Raising a lower bound a few operators at a time: 10 electrons in 8 orbitals of the molecule CH₇N₃ (SMILES NCNN)

The molecule CH₇N₃ (SMILES NCNN, with its heavy atoms numbered from the left). Bond lengths in Å: N1–C 1.46; N1–H5 1.02; N1–H6 1.01. We keep 10 electrons in 8 localized RHF/cc-pVDZ orbitals, and freeze the other 24. Filled in the mean field: 1 = σ(N1–C), 2 = σ(N1–H6), 3 = σ(N1–H5), 4 = sp(N3), 5 = sp(N1). Empty: 6 = σ*(N1–H5), 7 = σ*(N1–H6), 8 = σ*(N1–C).

Let a_p and b_p remove an up and a down electron from orbital p, and E_pq = a_p†a_q + b_p†b_q. Then H = Σ h_pq E_pq + ½ Σ (pq|rs) (E_pq E_rs − δ_qr E_ps) is defined by these rounded integrals, with h_pq = h_qp and (pq|rs) = (qp|rs) = (rs|pq). Any others are set to zero. That can drop small repulsion integrals, apart from their mean field, which we add to h. With that and the rounding, this H is only a model of the active space. Energies are in millihartree.
h11 = −4939, h22 = −4781, h33 = −4810, h44 = −2828, h55 = −4619, h66 = −3716, h77 = −3675, h88 = −3790, h12 = −204, h13 = −213, h14 = 28, h15 = −156, h16 = −15, h17 = 17, h18 = −654, h23 = −210, h24 = −13, h25 = −150, h26 = −24, h27 = −772, h28 = −34, h34 = 7, h35 = −148, h36 = −731, h37 = −22, h38 = −28, h45 = 10, h47 = 22, h48 = −154, h56 = 35, h57 = 32, h58 = 37, h67 = 79, h68 = 84, h78 = 82
(11|11) = 756, (11|22) = 476, (11|33) = 476, (11|44) = 250, (11|55) = 524, (11|66) = 455, (11|77) = 453, (11|88) = 664, (22|22) = 766, (22|33) = 479, (22|44) = 172, (22|55) = 526, (22|66) = 460, (22|77) = 677, (22|88) = 445, (33|33) = 764, (33|44) = 190, (33|55) = 525, (33|66) = 676, (33|77) = 457, (33|88) = 444, (44|44) = 724, (44|55) = 201, (44|66) = 185, (44|77) = 170, (44|88) = 277, (55|55) = 705, (55|66) = 504, (55|77) = 503, (55|88) = 490, (66|66) = 661, (66|77) = 441, (66|88) = 427, (77|77) = 661, (77|88) = 426, (88|88) = 648
(12|12) = 23, (13|13) = 23, (15|15) = 38, (16|16) = 21, (17|17) = 21, (18|18) = 164, (23|23) = 23, (25|25) = 38, (26|26) = 22, (27|27) = 167, (28|28) = 20, (35|35) = 37, (36|36) = 167, (37|37) = 21, (38|38) = 20, (56|56) = 30, (57|57) = 30, (58|58) = 28, (67|67) = 20, (68|68) = 19, (78|78) = 19
(11|12) = 24, (11|13) = 26, (11|15) = 16, (11|18) = 49, (11|26) = −18, (11|27) = 117, (11|28) = 33, (11|36) = 117, (11|37) = −19, (11|38) = 31, (11|48) = 37, (11|56) = −24, (11|57) = −24, (11|58) = 28, (11|67) = −32, (22|12) = 29, (22|14) = 15, (22|16) = −21, (22|17) = 27, (22|18) = 118, (22|23) = 27, (22|25) = 16, (22|27) = 49, (22|36) = 119, (22|37) = 30, (22|38) = −17, (22|48) = 26, (22|56) = −24, (22|57) = 30, (22|58) = −23, (22|68) = −32, (33|13) = 30, (33|16) = 28, (33|17) = −21, (33|18) = 118, (33|23) = 28, (33|26) = 30, (33|27) = 118, (33|28) = −16, (33|35) = 15, (33|36) = 48, (33|48) = 24, (33|56) = 30, (33|57) = −22, (33|58) = −23, (33|78) = −31, (44|18) = −36, (44|27) = 21, (44|47) = −22, (44|48) = −58, (55|15) = 38, (55|17) = −15, (55|18) = 133, (55|25) = 37, (55|27) = 135, (55|35) = 36, (55|36) = 136, (55|48) = 27, (55|67) = −27, (55|68) = −29, (55|78) = −28, (66|13) = 17, (66|16) = 19, (66|18) = 116, (66|23) = 17, (66|26) = 22, (66|27) = 117, (66|36) = 19, (66|48) = 23, (66|56) = 23, (66|78) = −24, (77|12) = 16, (77|17) = 18, (77|18) = 116, (77|23) = 16, (77|27) = 18, (77|36) = 117, (77|37) = 22, (77|48) = 24, (77|56) = −15, (77|57) = 23, (77|68) = −25, (88|13) = 15, (88|27) = 111, (88|28) = 25, (88|36) = 111, (88|38) = 23, (88|48) = 33, (88|56) = −16, (88|57) = −15, (88|58) = 22, (88|67) = −24
(12|17) = 18, (12|28) = 18, (12|78) = 16, (13|16) = 18, (13|38) = 18, (13|68) = 16, (14|18) = 15, (15|58) = 24, (16|68) = 18, (17|78) = 17, (18|27) = 56, (18|36) = 56, (23|26) = 19, (23|37) = 18, (23|67) = 16, (25|57) = 25, (26|37) = 15, (26|67) = 18, (27|36) = 58, (28|78) = 16, (35|56) = 25, (37|67) = 18, (38|68) = 16

E₀ is the lowest energy of this finite-basis H for 10 electrons with total spin 0. ⟨H⟩ is linear in the moments γ_pq = ⟨E_pq⟩ and Γ(pq|rs) = ⟨E_pq E_rs⟩ − δ_qr γ_ps, the spin-free one- and two-electron reduced density matrices (RDMs). As H is real, we can take the state to be real, with γ_pq = γ_qp and Γ(pq|rs) = Γ(rs|pq) = Γ(qp|sr). Minimizing ⟨H⟩ over all values of the moments that meet a chosen set of necessary conditions is a semidefinite program, and gives a lower bound (the variational 2-RDM method, or bootstrap).

Our operators are the excitations E_pq, the triplet excitations M_pq = √6 b_p†a_q, the singlet pairs S_pq = b_q a_p + b_p a_q, the triplet pairs T_pq = √6 a_q a_p, the hole pairs S† and T†, and c_p = √2 a_p and c†. The square roots only clear fractions. Averaging a state over all directions of its spin leaves γ and Γ unchanged, so we always do so, for trial states too. Then γ and Γ determine the averages of our operators' products. Normal ordering gives
⟨E_pq†E_rs⟩ = δ_pr γ_qs + Γ(qp|rs)
⟨M_pq†M_rs⟩ = 3δ_pr γ_qs − Γ(qp|rs) − 2Γ(qs|rp)
⟨S_pq†S_rs⟩ = Γ(pr|qs) + Γ(ps|qr)
⟨T_pq†T_rs⟩ = Γ(pr|qs) − Γ(ps|qr)
For holes, add 2δ_pq w_rs + 2δ_rs w_pq − δ_ps w_rq − δ_rq w_ps to each Γ(pq|rs), where w = δ − γ.

The N-representability conditions that we impose are:
- Sum rules, two for the number of electrons and one for the total spin: Σ γ_pp = 10, Σ_r Γ(pq|rr) = 9γ_pq and Σ_r Γ(pr|rq) = −3γ_pq.
- Box bounds: 0 ≤ γ_pp ≤ 2, 0 ≤ Γ(pp|qq) ≤ 4, and any other γ is within ±1 and Γ within ±2.
- ⟨A†A⟩ ≥ 0 for each single operator A above.
- The square O†O has ⟨O†O⟩ ≥ 0 for every real combination O of the operators in a chosen basis, so that their moment matrix ⟨A†B⟩ is positive semidefinite. It has a block for each type of operator, and the constant 1 counts as type E. Complete blocks give the P (S, T), Q (S†, T†) and G (E, M) conditions.

This H is small enough to diagonalize, so we do that first. To make a trial state, we take the main kets of the exact lowest state, and optimize and round their amplitudes. This trial state, which we don't normalize, gives an upper bound. In its kets, pq creates the singlet pair a_p†b_q† + a_q†b_p†, and pp creates a_p†b_p†.
ψ = 500|11 22 33 44 55⟩ − 44|11 22 44 55 66⟩ − 44|11 33 44 55 77⟩ − 41|22 33 44 55 88⟩ − 10|18 22 36 44 55⟩ − 10|18 27 33 44 55⟩ − 8|11 22 33 44 66⟩ − 8|11 22 33 44 77⟩ − 8|11 22 33 44 88⟩ + 6|11 23 44 55 67⟩ − 6|11 27 36 44 55⟩ − 4|11 22 44 55 77⟩ − 4|11 22 44 55 88⟩ − 4|11 33 44 55 66⟩ − 4|11 33 44 55 88⟩ + 4|11 44 55 66 77⟩ − 4|22 33 44 55 66⟩ − 4|22 33 44 55 77⟩ + 4|22 44 55 66 88⟩ + 4|33 44 55 77 88⟩ − 3|11 22 35 44 66⟩ − 3|11 23 44 55 66⟩ − 3|11 23 44 55 77⟩ − 3|11 25 33 44 77⟩ − 3|12 33 44 55 77⟩ − 3|12 33 44 55 88⟩ − 3|13 22 44 55 66⟩ − 3|13 22 44 55 88⟩ − 3|15 22 33 44 88⟩ + |18 27 44 55 66⟩ + |18 36 44 55 77⟩
Its energy is U ≈ −25385.327, and its correlation energy, counted from its first ket, is 58. The orbitals hold 1.98, 1.98, 1.98, 2.00, 2.00, 0.02, 0.02 and 0.02 electrons. By the gap we mean U minus the lower bound, and by a gain or loss a rise or fall of the lower bound. We also solve with complete blocks beforehand, and use that bound and E₀ to judge our progress and decide when to stop.

We start from 81 operators, and add 19 by a quick search that, after each solve, takes the candidate with the highest estimated gain per operator. That gives this basis:
Complete blocks: c, c†
Block E: 1, E11, E13, E16, E17, E18, E22, E26, E27, E28, E32, E33, E36, E37, E44, E45, E54, E55, E56, E57, E58, E63, E66, E67, E68, E72, E77, E78, E81, E88
Block M: M11, M12, M15, M18, M22, M27, M33, M36, M38, M44, M45, M54, M55, M63, M66, M72, M77, M81, M88
Block S: S11, S18, S22, S27, S33, S36, S44, S45, S55, S66, S77, S88
Block S†: S11†, S18†, S22†, S25†, S27†, S33†, S35†, S36†, S44†, S45†, S48†, S55†, S66†, S77†, S88†
Block T: T18, T27, T36, T45
Block T†: T18†, T27†, T36†, T45†
The bound is then −25813.

At each step we look for single operators or small groups that would rule out the current minimizer, and shortlist them, mainly by cheap estimates that use ψ. We try each candidate by solving again, and keep the one that raises the bound most per operator. Those that we show or work through are picked afterwards: the winner, and a sample that favours large gains and violations. Choices are made before rounding, and ties or very near ties are broken arbitrarily. Gains, losses and computed bounds follow from the rounded gaps, so a very small gain or loss shows as zero. Moments, matrix entries, weights and other diagnostics are each rounded from unrounded values, so they can disagree in the last digits, or show as zero when small. Numbers are computed in floating point unless they are called proved. Proved bounds are rounded outwards, and the windows between them come from the printed numbers, as do percentages. By the minimizer we mean the optimal moments, taken near their analytic centre if they aren't unique.

The dual solution is a certificate: it writes ⟨H⟩ as the bound plus nonnegative terms, such as weighted squares. A term's slack is its value in ψ, so the slacks add up to the gap and show where the bound, or ψ, falls short. In a tight certificate, an operator's square can therefore have a large weight only if the operator nearly annihilates ψ. A certificate's split into squares isn't unique, so squares that we quote in different places can come from different splits.

Step 1. The gap is 428. We try 29 candidates, and show 10.
(a) The minimizer has Γ(48|55) = −2 (0.00 in ψ; coefficient 54 in ⟨H⟩, counting every term with this moment), γ44 = 1.99, γ48 = −0.01, γ88 = 0.12, Γ(44|55) = 3.85, Γ(45|54) = −1.93, Γ(45|58) = 0.02, Γ(55|88) = 0.14 and Γ(58|85) = −0.04. For O = M54 − M58,
⟨O†O⟩ = [3γ44 − 2Γ(44|55) − Γ(45|54)] + [3γ88 − 2Γ(55|88) − Γ(58|85)] − 2[3γ48 − Γ(45|58) − 2Γ(48|55)] = 0.20 + 0.12 − 7.90 = −7.58, against 0.01 in ψ.
Adding M58 would constrain Γ(48|55), whose box-bound term has slack 6. It gains 14.
(b) The minimizer has Γ(14|81) = −2 (0.00 in ψ; coefficient 30 in ⟨H⟩), Γ(14|41) = −1.89 and Γ(18|81) = −0.02. For O = E14 + E18,
⟨O†O⟩ = [γ44 + Γ(14|41)] + [γ88 + Γ(18|81)] + 2[γ48 + Γ(14|81)] = 0.10 + 0.10 − 4.02 = −3.82, against 0.04 in ψ.
Adding E14 would constrain Γ(14|22) and Γ(14|81), whose box-bound terms have slack 60 + 60 = 120. It gains 116.
(c) The minimizer has Γ(44|47) = 2 (0.00 in ψ; coefficient −44 in ⟨H⟩), γ47 = −0.11, γ77 = 0.10, Γ(44|44) = 1.99, Γ(44|77) = 0.20 and Γ(47|74) = −0.10. For O = S44† − S47†,
⟨O†O⟩ = [4 − 4γ44 + 2Γ(44|44)] + [2 − γ44 − γ77 + Γ(44|77) + Γ(47|74)] − 2[2Γ(44|47) − 2γ47] = 0.02 + 0.01 − 8.44 = −8.41, against 0 in ψ.
Adding S47† would constrain Γ(44|47), whose box-bound term has slack 88. It gains 91.
Gains from other candidates: E23 → 83; E41 → 114; M42 → 29; M47 → 91; M48 → 102; S14 → 94; T23†, T24† and T28† → 84.
We keep E14, which moves an electron from sp(N3) to σ(N1–C). Since E14 puts an electron into the nearly full σ(N1–C), it nearly annihilates ψ, and its square averages to only 0.017 there. The new certificate has E14 in the square of E14 + 0.92 E18 + 0.92 E22 − 1.73 + …, with weight 16, and its cross terms with E14 supply all of the coefficient 30 of Γ(14|81) in ⟨H⟩.

Step 2. The gap is 312. We try 30 candidates, and show 12.
Terms with most slack, taking at most one from each block: 44(2 − Γ(44|47)) has 88; 34(2 − Γ(22|38)) has 68.
(a) The minimizer has Γ(44|47) = 2 (0.00 in ψ; coefficient −44 in ⟨H⟩), γ44 = 1.99, γ47 = −0.11, γ77 = 0.11, Γ(44|44) = 1.98, Γ(44|77) = 0.21 and Γ(47|74) = −0.11. For O = M44 + M47,
⟨O†O⟩ = [3γ44 − 3Γ(44|44)] + [3γ77 − 2Γ(44|77) − Γ(47|74)] + 2[3γ47 − 3Γ(44|47)] = 0.03 + 0.02 − 12.66 = −12.61, against 0 in ψ.
Adding M47 would constrain Γ(44|47), whose box-bound term has slack 88. It gains 90.
(b) The minimizer has Γ(22|38) = 2 (0.00 in ψ; coefficient −34 in ⟨H⟩), Γ(38|55) = −1.03 (0.00 in ψ; coefficient 0 in ⟨H⟩), γ22 = 1.94, γ55 = 1.93, γ88 = 0.13, Γ(22|22) = 1.93, Γ(22|55) = 3.81, Γ(38|83) = −0.10 and Γ(55|55) = 1.90. For O = E38 − 0.7 E22 + 0.6 E55,
⟨O†O⟩ = [γ88 + Γ(38|83)] + 0.49[γ22 + Γ(22|22)] + 0.36[γ55 + Γ(55|55)] − 1.4Γ(22|38) + 1.2Γ(38|55) − 0.84Γ(22|55) = 0.03 + 1.90 + 1.38 − 2.80 − 1.24 − 3.20 = −3.93, against 0.05 in ψ.
Adding E38 would constrain Γ(22|38), whose box-bound term has slack 68. It gains 93.
Gains from other candidates: E23 → 82; E41 → 3; E47 → 90; E84 → 70; M34 → 3; M48 → 64; M58 → 13; S47† → 91; T14 → 17; T14† → 51.
We keep E38, which moves an electron from σ*(N1–C) to σ(N1–H5). Since E38 takes an electron from the nearly empty σ*(N1–C), it nearly annihilates ψ, and its square averages to only 0.0011 there. The new certificate has E38 in the square of E38 + 0.86 E11 + 0.63 E88 − 1.14 + …, with weight 36, and its cross terms with E38 supply all of the coefficient 62 of Γ(11|38) in ⟨H⟩.

In tables, O combines the new operators, and perhaps some already in the basis, so that its square has a negative average at the minimizer.

Step 3. The gap is 218.9. We try 27 candidates, and show 8.
Slack in each block or other part of the certificate, leaving out any that rounds to zero: box bounds 164, E 25, M 5, S 7, S† 5, c 4, c† 9.
Terms with most slack: 44(2 − Γ(44|47)) has 88; 22(2 + Γ(11|48)) has 44.
The off-diagonal moments that lower the minimizer's energy most, relative to ψ, are Γ(11|48) = −2 (0.00 in ψ; coefficient 74 in ⟨H⟩), Γ(48|55) = −2 (0.00 in ψ; coefficient 54 in ⟨H⟩), Γ(44|47) = 2 (0.00 in ψ; coefficient −44 in ⟨H⟩) and Γ(22|48) = −1.59 (0.00 in ψ; coefficient 52 in ⟨H⟩).
The minimizer has Γ(44|47) = 2 (0.00 in ψ; coefficient −44 in ⟨H⟩). For A = E47, B = E44 and C = E55,
⟨A†A⟩ = γ77 + Γ(47|74) = 0.00
⟨A†B⟩ = γ47 + Γ(44|47) = 1.89, ⟨B†B⟩ = γ44 + Γ(44|44) = 3.98
⟨A†C⟩ = Γ(47|55) = −0.38, ⟨B†C⟩ = Γ(44|55) = 3.88, ⟨C†C⟩ = γ55 + Γ(55|55) = 3.86
So O = A − 0.7B + 0.6C has ⟨O†O⟩ = −3.0, against 0.04 in ψ.
Adding E47 would constrain Γ(44|47), whose box-bound term has slack 88. It gains 90.4.
Other candidates:
add | O | ⟨O†O⟩ | in ψ | gain
E48 | E48 − 0.7 E33 + 0.7 E55 | −5.6 | 0.02 | 76.4
M47 | M44 + M47 | −13 | 0 | 90.3
M48 | M11 − M48 | −4.2 | 0.01 | 64.4
M74 | M44 + 0.6 M74 | −5.1 | 2.1 | 81.0
S58 | S58 + 0.6 S45 | −1.7 | 0.74 | 9.7
S47† | S44† − S47† | −8.4 | 0 | 95.9
T14† | T14† + T18† | −4.2 | <0.01 | 52.1
We keep S47†, which puts a singlet pair into sp(N3) and σ*(N1–H6).

Step 4. The gap is 123.0. We try 30 candidates, and show 10.
Slack by part: box bounds 76, E 22, M 5, S 6, S† 4, c 2, c† 8.
Terms with most slack: 22(2 + Γ(11|48)) has 44; 6.0(2 − Γ(48|66)) has 12; the square of E18 + 0.91 E36 + 0.88 E27 − 5.27 + … with weight 121 has 9.
The minimizer has Γ(11|48) = −2 (0.00 in ψ; coefficient 74 in ⟨H⟩), γ11 = 1.94, γ88 = 0.07, Γ(11|11) = 1.93, Γ(14|81) = −0.09, Γ(44|88) = 0.14 and Γ(48|84) = −0.07. For O = M11 − M48,
⟨O†O⟩ = [3γ11 − 3Γ(11|11)] + [3γ88 − 2Γ(44|88) − Γ(48|84)] + 2[Γ(11|48) + 2Γ(14|81)] = 0.03 + 0.00 − 4.36 = −4.33, against 0.01 in ψ.
Adding M48 would constrain Γ(11|48), Γ(48|66), Γ(33|48), Γ(48|77) and Γ(48|55), whose box-bound terms have slack 44 + 12 + 8 + 8 + 4 = 76. It gains 65.1.
Other candidates:
add | O | ⟨O†O⟩ | in ψ | gain
E48 | E48 − 0.7 E33 + 0.7 E55 | −5.6 | 0.02 | 77.2
E84 | E33 − E55 − E84 | −6.0 | 2.0 | 71.7
M34 | M34 + M38 | −7.2 | 0.06 | 3.3
M41 | M41 − 0.5 M81 | −2.6 | 1.5 | 48.7
S46, S68 | S46 − S68 | −3.8 | 0.02 | 3.0
S47, S78 | S47 − S78 | −3.8 | 0.02 | 0.6
S14† | S14† + S18† | −4.3 | 0.01 | 53.9
T14† | T14† + T18† | −4.3 | <0.01 | 53.1
T17† | T27† + 0.9 T17† | −0.58 | 0.035 | 5.8
We keep E48, which moves an electron from σ*(N1–C) to sp(N3). The new certificate has E48 in the square of E48 + 0.26 E45 + 0.17 E11 − 0.3 + …, with weight 64, and its cross terms with E48 supply 22 of the coefficient 74 of Γ(11|48) in ⟨H⟩.

If a square averages to −v at the minimizer, forcing it up to zero should raise the bound by about kv²/2, where k is its stiffness. A new operator often gains more than that, since it allows other squares too. One extra solve gives the stiffness of every square: 1/k = gᵀ(∇²Φ)⁻¹g, where g is the gradient of that average with respect to the independent moments, and Φ = −μ Σ log det is the interior-point solver's barrier, summed over the blocks and scalar inequalities, at the central path's point with μ = gap/200. These estimates can be a poor guide, so we leave them out at steps where box bounds account for much of the gap.

Step 5. The gap is 45.8. We try 29 candidates, and show 10.
Terms with most slack: the square of E18 + 0.91 E36 + 0.87 E27 − 5.2 + … with weight 121 has 9; the square of c2† + 0.99 c1† + 0.66 c3† + 0.62 c5† + … with weight 193 has 6.
Off the diagonal, the energy is lowered most by Γ(18|18) = −0.30 (−0.16 in ψ; coefficient 164 in ⟨H⟩), γ12 = 0.05 (0.00 in ψ; coefficient −408 in ⟨H⟩) and Γ(27|27) = −0.28 (−0.17 in ψ; coefficient 167 in ⟨H⟩).
The minimizer has Γ(22|67) = 0.15 (0.00 in ψ; coefficient 0 in ⟨H⟩) and Γ(12|77) = −0.16 (0.00 in ψ; coefficient 32 in ⟨H⟩). For A = T27, B = T26, C = T17 and D = T37,
⟨A†A⟩ = Γ(22|77) − Γ(27|72) = 0.08
⟨A†B⟩ = Γ(22|67) − Γ(26|72) = 0.21, ⟨B†B⟩ = Γ(22|66) − Γ(26|62) = 0.12
⟨A†C⟩ = Γ(12|77) − Γ(17|72) = −0.19, ⟨B†C⟩ = Γ(12|76) − Γ(16|72) = 0.00, ⟨C†C⟩ = Γ(11|77) − Γ(17|71) = 0.12
⟨A†D⟩ = Γ(23|77) − Γ(27|73) = 0.07, ⟨B†D⟩ = Γ(23|67) − Γ(27|63) = −0.08, ⟨C†D⟩ = Γ(13|77) − Γ(17|73) = 0.02, ⟨D†D⟩ = Γ(33|77) − Γ(37|73) = 0.18
So O = A − 0.7B + 0.6C − 0.4D has ⟨O†O⟩ = −0.42, against 0.047 in ψ.
Adding T17, T26 and T37 would give the enlarged matrix the lowest eigenvalue −0.26, whose eigenvector's square has stiffness 1.2, which suggests a gain of less than 0.1. They gain 4.8, and separately they gain 1.0, 2.0 and 2.6.
Other candidates:
add | lowest eigenvector of the enlarged matrix | eigenvalue −v | eigenvector's square in ψ | k | kv²/2 | gain
M21 | 0.6 M21 + 0.5 M11 − 0.4 M22 + 0.2 M12 + … | −0.26 | 0.026 | 17 | 0.6 | 4.8
M31 | 0.7 M31 − 0.5 M11 − 0.4 M33 + 0.2 M44 + … | −0.36 | 0.032 | 5.4 | 0.3 | 2.1
M67 | 0.7 M67 + 0.6 M44 − 0.4 M66 − 0.2 M77 + … | −0.77 | 0.028 | 7.6 | 2.3 | 5.4
M76 | 0.7 M76 + 0.6 M44 − 0.3 M66 − 0.3 M77 + … | −0.77 | 0.028 | 5.3 | 1.6 | 5.4
S35 | 0.6 S77 + 0.6 S88 + 0.5 S66 − 0.2 S35 + … | −0.059 | 0.13 | 350 | 0.6 | 1.0
S46† | 0.7 S46† − 0.6 S47† − 0.3 S48† + 0.07 S45† + … | −0.35 | <0.001 | 1.1 | 0.1 | 4.8
T17 | 0.7 T27 + 0.7 T17 − 0.3 T18 + 0.08 T36 + … | −0.11 | 0.030 | 92 | 0.6 | 1.0
T38 | 0.8 T36 − 0.6 T38 + 0.2 T18 + 0.05 T27 | −0.14 | 0.021 | 150 | 1.5 | 2.5
T17† | 0.7 T27† + 0.7 T17† + 0.1 T18† − 0.07 T45† + … | −0.33 | 0.020 | 10 | 0.5 | 5.8
We keep T17†, which puts a triplet pair into σ(N1–C) and σ*(N1–H6).

Step 6. The gap is 40.0. We try 29 candidates, and show 8.
Slack by part: single operators 0.1, E 19.1, M 4.2, S 4.6, S† 4.0, T† 0.4, c 2.0, c† 5.6.
The minimizer has Γ(46|84) = 0.09 (0.00 in ψ; coefficient 0 in ⟨H⟩), Γ(44|68) = 0.10 (0.00 in ψ; coefficient 0 in ⟨H⟩), Γ(66|88) = 0.08 (0.00 in ψ), γ44 = 2.00, γ66 = 0.05, Γ(44|44) = 2.00 and Γ(68|86) = −0.04. For O = M44 + 0.9 M86,
⟨O†O⟩ = [3γ44 − 3Γ(44|44)] + 0.81[3γ66 − 2Γ(66|88) − Γ(68|86)] − 1.8[Γ(44|68) + 2Γ(46|84)] = 0.00 + 0.02 − 0.50 = −0.48, against 0.046 in ψ.
Adding M86 would give eigenvalue −0.46 and stiffness 0.70, so we expect 0.1. It gains 3.2.
Other candidates:
add | eigenvector | −v | in ψ | k | kv²/2 | gain
E46, E47 | 0.7 E46 − 0.6 E47 − 0.3 E48 + 0.07 E45 + … | −0.31 | <0.001 | 0.92 | <0.1 | 4.5
M67 | 0.7 M67 + 0.6 M44 − 0.4 M66 − 0.1 M77 + … | −0.67 | 0.028 | 8.6 | 1.9 | 4.6
M76 | 0.7 M76 + 0.6 M44 − 0.3 M66 − 0.3 M77 + … | −0.66 | 0.028 | 5.4 | 1.2 | 4.6
S35 | 0.6 S77 + 0.5 S88 + 0.5 S66 − 0.2 S35 + … | −0.058 | 0.12 | 370 | 0.6 | 1.0
S46, S47, S48 | 0.7 S46 − 0.6 S47 − 0.3 S48 + 0.08 S88 + … | −0.31 | 0.020 | 0.57 | <0.1 | 3.5
S46† | 0.7 S46† − 0.6 S47† − 0.3 S48† + 0.07 S45† + … | −0.31 | <0.001 | 0.91 | <0.1 | 4.2
T28† | 0.7 T28† + 0.6 T18† + 0.4 T17† + 0.2 T27† + … | −0.12 | 0.016 | 29 | 0.2 | 1.1
We keep M67, which moves an electron from σ*(N1–H6) to σ*(N1–H5) and flips its spin.

Step 7. The gap is 35.4. We try 30 candidates, and show 10.
add | eigenvector | −v | in ψ | k | kv²/2 | gain
E41 | 0.7 E41 − 0.5 E27 − 0.4 E36 − 0.1 E45 + … | −0.17 | 0.003 | 14 | 0.2 | 1.7
E51 | 0.7 E51 − 0.3 E33 − 0.3 E22 + 0.3 E44 + … | −0.17 | 0.017 | 5.1 | 0.1 | 3.2
M13, M31, M35 | 0.5 M31 − 0.5 M33 + 0.4 M13 − 0.3 M11 + … | −0.38 | 0.029 | 0.078 | <0.1 | 2.1
M51 | 0.7 M51 − 0.5 M55 + 0.3 M15 + 0.3 M11 + … | −0.19 | 0.006 | 21 | 0.4 | 3.1
M68 | 0.7 M68 − 0.6 M66 + 0.4 M44 + 0.2 M77 + … | −0.46 | 0.028 | 0.78 | 0.1 | 3.8
M86 | 0.7 M86 + 0.4 M44 − 0.4 M66 − 0.4 M88 + … | −0.44 | 0.031 | 0.62 | 0.1 | 3.4
S38 | 0.7 S36 − 0.6 S38 + 0.1 S18 + 0.1 S77 + … | −0.046 | 0.011 | 600 | 0.6 | 1.5
T38 | 0.8 T36 − 0.6 T38 + 0.2 T18 + … | −0.13 | 0.022 | 200 | 1.7 | 2.8
T28† | 0.7 T28† + 0.6 T18† + 0.4 T17† + 0.2 T27† + … | −0.092 | 0.016 | 16 | 0.1 | 0.5
T37† | 0.8 T27† + 0.6 T37† − 0.2 T17† + 0.08 T36† + … | −0.063 | 0.023 | 140 | 0.3 | 1.0
We keep M68, which moves an electron from σ*(N1–C) to σ*(N1–H5) and flips its spin.

Step 8. The gap is 31.6. We try 30 candidates, and show 6.
Terms with most slack: the square of E18 + 0.93 E36 + 0.91 E27 − 4.89 + … with weight 143 has 5; the square of c1† + 0.96 c2† + 0.86 c3† + 0.77 c5† + … with weight 151 has 5.
Off the diagonal, the energy is lowered most by Γ(18|18) = −0.25 (−0.16 in ψ; coefficient 164 in ⟨H⟩), γ23 = 0.033 (0.002 in ψ; coefficient −420 in ⟨H⟩) and γ12 = 0.034 (0.002 in ψ; coefficient −408 in ⟨H⟩).
add | eigenvector | −v | in ψ | k | kv²/2 | gain
E51 | 0.7 E51 − 0.3 E33 − 0.3 E22 + 0.3 E55 + … | −0.15 | 0.017 | 4.9 | 0.1 | 2.9
M23 | 0.6 M23 − 0.4 M36 − 0.4 M11 − 0.3 M44 + … | −0.21 | 0.026 | 0.73 | <0.1 | 1.5
M51 | 0.7 M51 − 0.5 M55 + 0.3 M15 + 0.3 M11 + … | −0.17 | 0.006 | 12 | 0.2 | 2.8
M52 | 0.7 M52 + 0.4 M12 − 0.4 M22 + 0.3 M33 + … | −0.25 | 0.013 | 0.070 | <0.1 | 0.6
M58 | 0.7 M58 − 0.4 M11 + 0.3 M18 − 0.3 M88 + … | −0.22 | 0.003 | 0.24 | <0.1 | 1.6
S35 | 0.6 S77 + 0.5 S66 + 0.5 S88 − 0.1 S35 + … | −0.044 | 0.085 | 560 | 0.5 | 0.8
We keep E51, which moves an electron from σ(N1–C) to sp(N1).

Step 9. The gap is 28.73. We try 27 candidates, and show 12.
Slack by part: single operators 0.2, E 13.5, M 3.3, S 3.2, S† 2.9, T† 0.4, c† 5.2.
(a) The minimizer has Γ(12|77) = 0.08 (0.00 in ψ; coefficient 32 in ⟨H⟩) and Γ(12|27) = −0.05 (0.00 in ψ; coefficient 0 in ⟨H⟩). For A = M17, B = M22 and C = M27,
⟨A†A⟩ = 3γ77 − 2Γ(11|77) − Γ(17|71) = 0.03
⟨A†B⟩ = −2Γ(12|27) − Γ(17|22) = 0.09, ⟨B†B⟩ = 3γ22 − 3Γ(22|22) = 0.01
⟨A†C⟩ = −2Γ(12|77) − Γ(17|72) = −0.13, ⟨B†C⟩ = 3γ27 − 3Γ(22|27) = 0.00, ⟨C†C⟩ = 3γ77 − 2Γ(22|77) − Γ(27|72) = 0.10
So O = A − 0.7B + 0.6C has ⟨O†O⟩ = −0.21, against 0.022 in ψ.
Adding M17 would give eigenvalue −0.17 and stiffness 0.18, so we expect less than 0.01. It gains 0.82.
(b) The minimizer has Γ(14|27) = 0.11 (0.00 in ψ; coefficient 0 in ⟨H⟩) and Γ(11|22) = 3.86 (3.93 in ψ). For A = S12† and B = S47†,
⟨A†A⟩ = 2 − γ11 − γ22 + Γ(11|22) + Γ(12|21) = 0
⟨A†B⟩ = Γ(14|27) + Γ(17|24) = 0.11, ⟨B†B⟩ = 2 − γ44 − γ77 + Γ(44|77) + Γ(47|74) = 0.00
So O = A − B has ⟨O†O⟩ = −0.22, against 0.001 in ψ.
Adding S12† would give eigenvalue −0.15 and stiffness 0.12, so we expect less than 0.01. It gains 1.80.
Gains from other candidates: E65 → 0.38; M17 and M42 → 0.82; M21 → 1.47; M23 → 0.47; M51 → 1.10; M86 → 0.30; S35 → 0.50; T17 → 0.47; T28† → 0.76; T48† → 0.30.
We keep S12†, which puts a singlet pair into σ(N1–C) and σ(N1–H6). The new certificate has S12† in the square of S12† + 0.63 S25† + 0.43 S22† + 0.26 S11† + …, with weight 25, and its cross terms with S12† supply −70 of the coefficient −408 of γ12 in ⟨H⟩.

Step 10. The gap is 26.93. We try 29 candidates, and show 7.
Gains from some candidates: E41 → 1.10; M17 → 0.10; M51 → 0.95; M86 → 0.23; S35 → 0.42; T12† → 0.11; T26† and T37† → 0.61.
A larger group can help where its members can't. So when progress is slow, we may also add many of a block's operators at once, and repeatedly drop those that the certificate needs least. Of the groups along the way that are small enough for one step (never over 14) and keep over 15% of the gain that the pruning starts with, we take the one that gains most per operator. Blocks that are hardly violated or lack fewer than four operators are left out. A dash means that the operators added gain too little to be worth pruning, or that pruning left no such group.
block | lowest eigenvalue if complete | missing operators | gain from all | group left by pruning | its gain | per operator
E | −0.16 | 31 | 16.83 | E23, E31, E76 | 4.79 | 1.60
M | −0.29 | 43 | 15.69 | M13, M21, M31, M32, M51, M58, M78 | 5.29 | 0.76
S | −0.14 | 24 | 2.63 | – | – | –
S† | −0.13 | 19 | 8.05 | S15†, S57†, S58† | 1.74 | 0.58
T | −0.10 | 24 | 0.33 | – | – | –
T† | −0.22 | 23 | 7.60 | T16†, T26† | 1.24 | 0.62
We keep E23, E31 and E76.

Step 11. The gap is 22.14. We try 29 candidates, and show 14.
(a) The minimizer has Γ(14|27) = 0.11 (0.00 in ψ; coefficient 0 in ⟨H⟩), γ11 = 1.97, γ77 = 0.04, Γ(14|41) = −1.97 and Γ(27|72) = 0.00. For O = E41 − 0.9 E27,
⟨O†O⟩ = [γ11 + Γ(14|41)] + 0.81[γ77 + Γ(27|72)] − 1.8Γ(14|27) = 0.000 + 0.032 − 0.198 = −0.166, against 0.017 in ψ.
Adding E41 would give eigenvalue −0.14 and stiffness 14, so we expect 0.14. It gains 0.99.
(b) The minimizer has Γ(17|27) = 0.12 (0.01 in ψ; coefficient 0 in ⟨H⟩) and Γ(27|27) = −0.23 (−0.17 in ψ; coefficient 167 in ⟨H⟩). For A = S77, B = S12, C = S22 and D = S55,
⟨A†A⟩ = 2Γ(77|77) = 0.066
⟨A†B⟩ = 2Γ(17|27) = 0.232, ⟨B†B⟩ = Γ(11|22) + Γ(12|21) = 1.95
⟨A†C⟩ = 2Γ(27|27) = −0.454, ⟨B†C⟩ = 2Γ(12|22) = 0.01, ⟨C†C⟩ = 2Γ(22|22) = 3.93
⟨A†D⟩ = 2Γ(57|57) = −0.18, ⟨B†D⟩ = 2Γ(15|25) = −0.01, ⟨C†D⟩ = 2Γ(25|25) = 0.03, ⟨D†D⟩ = 2Γ(55|55) = 3.96
So O = A − 0.1B + 0.1C + 0.04D has ⟨O†O⟩ = −0.020, against 0.019 in ψ.
Adding S12 would give eigenvalue −0.028 and stiffness 780, so we expect 0.31. It gains 0.61.
Gains from other candidates: E82 → 0.42; E85 → 0.45; E86 → 0.91; M41 → 0.38; M51 → 0.80; M58 → 0.81; M76 → 0.19; S16 → 0.08; S16 and S78 → 0.27; S35 → 0.45; T17 and T28 → 0.46; T28† → 0.61.
We keep E41, which moves an electron from σ(N1–C) to sp(N3).

Steps 12 to 14, showing only what we keep:
step | gap | add | O | ⟨O†O⟩ | in ψ | gain
12 | 21.15 | E86 | E17 + E86 | −0.15 | 0.020 | 0.95
13 | 20.20 | M58 | M58 + 0.9 M55 − 0.7 M88 | −0.14 | 0.007 | 0.88
14 | 19.32 | E21 | E21 − 0.8 E86 + 0.6 E76 | −0.077 | 0.038 | 0.89

Step 15. The gap is 18.43. We try 30 candidates, and show 5.
Slack by part: E 9.4, M 1.6, S 2.0, S† 2.0, T† 0.4, c† 3.0.
Terms with most slack: the square of c5† + 0.81 c1† + 0.79 c3† + 0.79 c2† + … with weight 122 has 2.9; the square of E18 + 0.87 E36 + 0.84 E27 − 4.61 + … with weight 168 has 2.1.
Off the diagonal, the energy is lowered most by Γ(36|36) = −0.22 (−0.17 in ψ; coefficient 167 in ⟨H⟩), Γ(27|27) = −0.22 (−0.17 in ψ; coefficient 167 in ⟨H⟩), Γ(18|18) = −0.20 (−0.16 in ψ; coefficient 164 in ⟨H⟩) and Γ(18|55) = −0.021 (0.000 in ψ; coefficient 266 in ⟨H⟩).
Gains from some candidates: E71 → 0.45; M28 → 0.56; M32 → 0.64; T13† → 0.21; T25† → 0.22.
We again try pruning whole blocks.
block | lowest eigenvalue if complete | missing operators | gain from all | group left by pruning | its gain | per operator
E | −0.053 | 25 | 8.56 | E12, E15, E25, E35, E52, E53, E87 | 5.47 | 0.78
M | −0.18 | 42 | 9.90 | M13, M28, M31, M51 | 1.98 | 0.50
S | −0.064 | 24 | 2.75 | S12, S25 | 0.89 | 0.45
S† | −0.068 | 19 | 5.20 | S15†, S57†, S58† | 0.83 | 0.28
T | −0.029 | 24 | 0.18 | – | – | –
T† | −0.086 | 23 | 4.87 | T13†, T23†, T35†, T38†, T58† | 1.11 | 0.22
We keep E12, E15, E25, E35, E52, E53 and E87.

Steps 16 to 20, showing only what we keep:
step | gap | add | O | ⟨O†O⟩ | in ψ | gain
16 | 12.96 | M52 | M44 − 0.7 M52 | −0.058 | 0.0024 | 0.43
17 | 12.53 | M32 | M44 − 0.6 M32 | −0.061 | 0.019 | 0.40
18 | 12.13 | M13 | M44 − 0.7 M13 | −0.060 | 0.024 | 0.43
19 | 11.70 | M31 | M33 − 0.7 M31 − 0.4 M13 − 0.4 M68 | −0.026 | 0.033 | 0.34
20 | 11.36 | M51 | M51 − M55 + 0.5 M15 + 0.4 M31 | −0.036 | 0.017 | 0.43

At step 16 we also tried adding many operators at once and pruning them, but got no better small group. With 28 operators added, the bound is −25396.26 and the gap is 10.93. We stop here to keep the program small.

To judge what completing one block would gain, we can add up kv²/2 over the negative eigenvectors that it would have at the last minimizer:
block | lowest eigenvalue | Σ kv²/2 | gain
E | −0.016 | <0.01 | 1.84
M | −0.074 | <0.01 | 3.76
S | −0.048 | <0.01 | 1.60
S† | −0.021 | <0.01 | 2.22
T | −0.011 | <0.01 | 0.07
T† | −0.018 | <0.01 | 1.51
Completing every block, which gives all of P, Q and G, would leave a gap of 4.96. Adding the T1 and T2 conditions as well, ⟨O†O + OO†⟩ ≥ 0 for every cubic O, would leave 0.758.

The sum-of-squares certificate for the conditions that we chose, rounded to rational numbers and verified in exact arithmetic, proves E₀ ≥ −25396.27. These are some of its main squares:
weight | operator | slack
422 | E27 + 0.18 E36 + 0.15 E55 − 0.81 + … | 0.5
415 | E18 + 0.11 E33 + 0.11 E66 − 0.5 + … | 0.5
377 | E36 + 0.1 E63 + 0.1 E11 − 0.22 + … | 0.5
261 | E33 + 0.81 E66 + 0.38 E55 − 3.25 + … | 0.7
208 | E11 + 0.82 E88 + 0.37 E55 − 2.74 + … | 0.7
46 | M27 + 0.63 M36 + 0.38 M77 + 0.33 M22 + … | 0.3
The sum E33 + E66 counts the electrons in σ(N1–H5) and σ*(N1–H5) together, and that number fluctuates much less than its parts: its variance is 0.0023 in ψ, against 0.034 for E33 alone.
To see why E36 and E63 go together, note that E36|11 22 44 55 66⟩ = E63|11 22 33 44 55⟩. These kets have amplitudes −44 and 500 in ψ, so they cancel in E36 + 0.088 E63. Its square averages to 0.0059 in ψ, against 0.021 for E36 alone.
The sum E33 + E66 counts the electrons in σ(N1–H5) and σ*(N1–H5) together, and that number fluctuates much less than its parts: its variance is 0.0023 in ψ, against 0.036 for E66 alone.

With the trial state, we have proved −25396.27 ≤ E₀ ≤ −25385.32, a window of 10.95, or 19% of ψ's correlation energy. Our earlier diagonalization gave E₀ ≈ −25386.00, so the lower bound is off by 10.27 and the upper by 0.68.